A particle in an undecomino with one partition

· A B C ·
· D E F G
H I J K ·

A to K are unit squares. A wall of zero thickness stands between J and K. Bound the lowest eigenvalue λ of the continuum −∇² in the lettered region, with ψ = 0 on its walls. How is the kinetic energy shared between the directions?

Bounds, including the ranges in percent, are rounded outwards (lower ones down, upper ones up). Gaps and those ranges come from the printed bounds.

Enlarging the region lowers λ, so the enclosing 5×3 box gives λ ≥ π²(1/25 + 1/9) ≥ 1.491. Rounding it into a disc of the same area 11 also lowers it (Faber–Krahn), so λ ≥ 2.4048²π/11 ≥ 1.651. Along a wall-to-wall chord of length ℓ, the kinetic energy is at least π²/ℓ² per unit probability. Summed over the axis-parallel chords through a point, 1/ℓ² is 1/16 + 1/9 = 25/144 in D, E and F; 1/9 + 1/9 = 2/9 in A, B, C, I and J; 1/16 + 1 = 17/16 in G; 1/9 + 1 = 10/9 in H and K. So λ ≥ 25π²/144 ≥ 1.713.

The inscribed 3×2 rectangle ABCDEF gives λ ≤ 13π²/36 ≤ 3.565. A better trial state mixes the normalized ground states of three rectangles, each extended by zero: u₁ on ABCDEF (3×2, level 3.565), u₂ on ABDEIJ (2×3, level 3.565) and u₃ on DEFG (4×1, level 10.49). Where they overlap, (∫uᵢuⱼ, ∫∇uᵢ·∇uⱼ) is (0.656, 1.44) for u₁u₂; (0.534, 1.65) for u₁u₃; (0.429, 0.737) for u₂u₃. These are rounded to the safe side, and ψ = 10u₁ + 10u₂ + u₃ has ∫ψ² ≥ 351.46 and ∫|∇ψ|² ≤ 1059.23, so λ ≤ 3.014.

Hersch's method gives each shared edge its own number p, and adds p∫ψ² over that edge to the energy on one side and −p∫ψ² on the other, which changes nothing in total. Each square then separates into intervals with these Robin coefficients at their ends (∞ at walls), and λ is at least the lowest square's level. The table gives each interval's two coefficients and its ground state, with rounded constants and coordinates measured within the square, and adds up the exact levels, each rounded down.

square | x ends: ground state | y ends: ground state | level ≥
A | (∞, −0.61): sin(1.04x) | (−0.52, ∞): sin(1.14(1−y)) | 1.082 + 1.309 = 2.391
B | (0.61, 0.49): cos(1.00x − 0.55) | (−0.49, ∞): sin(1.18(1−y)) | 1.003 + 1.382 = 2.385
C | (−0.49, ∞): sin(1.18(1−x)) | (−0.64, ∞): sin(1.00(1−y)) | 1.382 + 1.005 = 2.387
D | (∞, −0.41): sin(1.26x) | (0.37, 0.52): cos(0.907y − 0.39) | 1.575 + 0.823 = 2.398
E | (0.41, 0.65): cos(0.981x − 0.40) | (1.24, 0.49): cos(1.19y − 0.80) | 0.962 + 1.425 = 2.387
F | (−0.65, 2.75): sin(0.428(1−x) + 0.15) | (2.75, 0.64): sin(1.48y + 0.49) | 0.182 + 2.200 = 2.382
G | (−2.75, ∞): sinh(2.73(1−x)) | (∞, ∞): sin(πy) | −7.435 + 9.869 = 2.434
H | (∞, −2.75): sinh(2.73x) | (∞, ∞): sin(πy) | −7.435 + 9.869 = 2.434
I | (2.75, −0.38): sin(0.851x + 0.30) | (∞, −0.37): sin(1.29y) | 0.723 + 1.668 = 2.391
J | (0.38, ∞): sin(1.78(1−x)) | (∞, −1.24): sinh(0.869y) | 3.171 − 0.756 = 2.415
K | (∞, ∞): sin(πx) | (∞, −2.75): sinh(2.73y) | 9.869 − 7.435 = 2.434

Hence λ ≥ 2.382, set by F. Subdividing tightens this. Each row below uses the optimal p on its grid for the lower bound, and Rayleigh–Ritz with piecewise biquadratic functions for the upper one. Graded parts grow as 1:3:5:… from both ends.

parts per side | numbers p | functions | lower | upper | gap/upper | time
1 | 13 | 27 | 2.391 | 2.639 | 9.4% | 7 ms
2 equal | 70 | 141 | 2.445 | 2.603 | 6.1% | 20 ms
4 equal | 316 | 633 | 2.500 | 2.585 | 3.3% | 40 ms
8 equal | 1336 | 2673 | 2.533 | 2.577 | 1.7% | 90 ms
8 graded | 1336 | 2673 | 2.551 | 2.571 | 0.78% | 0.1 s
16 graded | 5488 | 10977 | 2.5627 | 2.5686 | 0.23% | 0.8 s

The certificate's 2.382 closes 78% of the gap between the chords' 1.713 and the upper bound 2.5686.

Let T be the ground state's kinetic energy along the x axis. Multiplying that term by t is the same as dividing lengths along the axis by √t, and the new level is at most 2.5686 + (t − 1)T.

t | lower | upper | hence
0.25 | 1.5475 | 1.5517 | T ≤ 1.37
0.64 | 2.1055 | 2.1130 | T ≤ 1.29
0.81 | 2.3250 | 2.3336 | T ≤ 1.29
1.21 | 2.808 | 2.819 | T ≥ 1.14
1.44 | 3.070 | 3.082 | T ≥ 1.13
4 | 5.625 | 5.646 | T ≥ 1.01

With 2.5627 ≤ λ ≤ 2.5686, T is 44% to 51% of λ along x (the best trial state has 47.2%).